Moment bounds for a linear bridge between formally e_g¹ and e_g² ions

The cluster has five orbitals and five electrons, with model parameters in eV:
- ion A: orbitals z² and x²−y² at ε = 1.4; U = 5, J = 0.8
- ligand L: orbital z at ε = −4; U = 4
- ion B: orbitals z² and x²−y² at ε = −4.9, with x²−y² raised by 1; U = 5, J = 0.8
Each atom has Σ εᵢnᵢ + U Σ nᵢ↑nᵢ↓, plus Kanamori's (U − 5J/2)nᵢnⱼ − 2J Sᵢ·Sⱼ + J(c†ᵢ↑c†ᵢ↓cⱼ↓cⱼ↑ + h.c.) for each pair of its orbitals. The hopping −t Σσ (c†ᵢσ cⱼσ + h.c.) has t = 0.6 for A(z²)–L(z) and B(z²)–L(z).

E(S) is this finite model's lowest energy with total spin S, measured from −8.8 eV, the rounded minimum without hopping. Do high-degree operators on single atoms or bilinears between atoms give the better lower bound?

Bounds are rounded outwards (lower ones down, upper ones up, after a tiny safety margin that can shift even round values). Gaps and percentages come from the printed numbers, and those marked ≤ are rounded up.

Writing n(s) for n electrons with spin s, the interacting atoms have these lowest energies at and near their fillings:
- A: 0(0) at 0; 1(1/2) at 1.4; 2(0) at 7; 2(1) at 5.4
- L: 0(0) at 0; 1(1/2) at −4; 2(0) at −4
- B: 1(1/2) at −4.9; 2(0) at −5.081; 2(1) at −6.2; 3(1/2) at −2.7

Without hopping, a lowest state has 1(1/2) on A, 2(0) on L and 2(1) on B, at 1.4 − 4 − 6.2. With it, numerical eigenvectors give E(1/2) ≤ −0.25757, E(3/2) ≤ −0.25874 and E(5/2) ≤ 4.0001. For certified lower bounds we minimize ⟨H⟩ over symmetric moments that make ⟨X†Y⟩ positive semidefinite for X and Y in one list for the whole cluster, in a state annihilated by Σnᵢ − 5, by the total Sᶻ − S and S⁺, and by operators that lead to an impossible sector. The list always has 1, c, c† and the bilinears within each atom.

One route adds the bilinears between atoms, which gives the D, Q and G conditions. The other makes each interacting atom's density matrix positive, and adds the spin-½ parts of its cubic operators c†cc and quintic ones c†c†ccc, with adjoints, in which just one orbital, a hopping one, appears an odd number of times. For example, with A's orbitals numbered in order, the commutator of c₁↑ with that atom's energy is 1.4c₁↑ + 5n₁↓c₁↑ + 2.6n₂↑c₁↑ + 3.4n₂↓c₁↑ − 0.8S⁻₂c₁↓ + 0.8c†₁↓c₂↓c₂↑. Spin dressing adds Sᶻc↑ + S⁻c↓, with an ion's spin and another atom's hopping electron.

constraints | moments for each S | seconds | E(1/2) ≥ | E(3/2) ≥ | gap/|E(1/2)|
atomic density matrices | 91, 91 | 0.3 | −0.380 | −0.2668 | 48%
those + cubic | 175, 175 | 0.8 | −0.2659 | −0.25901 | 3.2%
those + cubic + quintic | 319, 319 | 1.3 | −0.2643 | −0.25900 | 2.6%
DQG | 165, 165 | 0.6 | −0.25819 | −0.25875 | 0.24%
DQG + atomic density matrices | 175, 175 | 1.1 | −0.25812 | −0.25875 | 0.21%
both routes | 367, 367 | 2.0 | −0.25800 | −0.25875 | 0.17%
both + spin dressing | 459, 459 | 2.9 | −0.25780 | −0.25875 | 0.089%

For the doublet, which hopping takes down to −0.258 eV, the atomic route leaves 11 times the gap that DQG does. The trial states put the doublet 1.17 meV above the quartet, and the table proves at least 0.94 meV. These are some uncertified optimal moments for S = 1/2, each rounded on its own, where a hop is Σσ (c†c + h.c.).

mean of | first row | with cubic | DQG | last row | trial state, symmetrized
electrons in A(z²) | 0.671 | 0.125 | 0.035 | 0.035 | 0.035
electrons in A(x²−y²) | 0.329 | 0.908 | 1.000 | 1.000 | 1.000
electrons in L(z) | 1.900 | 1.935 | 1.940 | 1.940 | 1.941
electrons in B(z²) | 1.100 | 1.032 | 1.025 | 1.025 | 1.025
electrons in B(x²−y²) | 1.000 | 1.000 | 1.000 | 1.000 | 1.000
spin squared on A | 0.750 | 0.783 | 0.783 | 0.782 | 0.782
spin squared on B | 1.874 | 1.959 | 1.969 | 1.969 | 1.969
hop A(z²)–L(z) | 0.681 | 0.524 | 0.515 | 0.513 | 0.512
hop L(z)–B(z²) | 0.538 | 0.348 | 0.310 | 0.310 | 0.310
spin product of A and B | −0.900 | −0.980 | −0.992 | −0.991 | −0.991

Scaling every hopping changes the comparison as follows.

S | factor | E(S) ≤ | with cubic | gap | DQG | gap
1/2 | 0.25 | −0.016821 | −0.01694 | 0.71% | −0.016827 | ≤0.04%
1/2 | 0.5 | −0.066656 | −0.06744 | 1.2% | −0.066718 | 0.093%
1/2 | 2 | −0.9263 | −1.0155 | 9.6% | −0.9307 | 0.48%
1/2 | 4 | −2.9397 | −3.292 | 12% | −2.9584 | 0.64%
3/2 | 0.25 | −0.016826 | −0.016828 | ≤0.02% | −0.016827 | ≤0.01%
3/2 | 0.5 | −0.066739 | −0.066754 | ≤0.03% | −0.066741 | ≤0.01%
3/2 | 2 | −0.93900 | −0.9429 | 0.42% | −0.93901 | ≤0.01%
3/2 | 4 | −3.02180 | −3.0427 | 0.69% | −3.02181 | ≤0.01%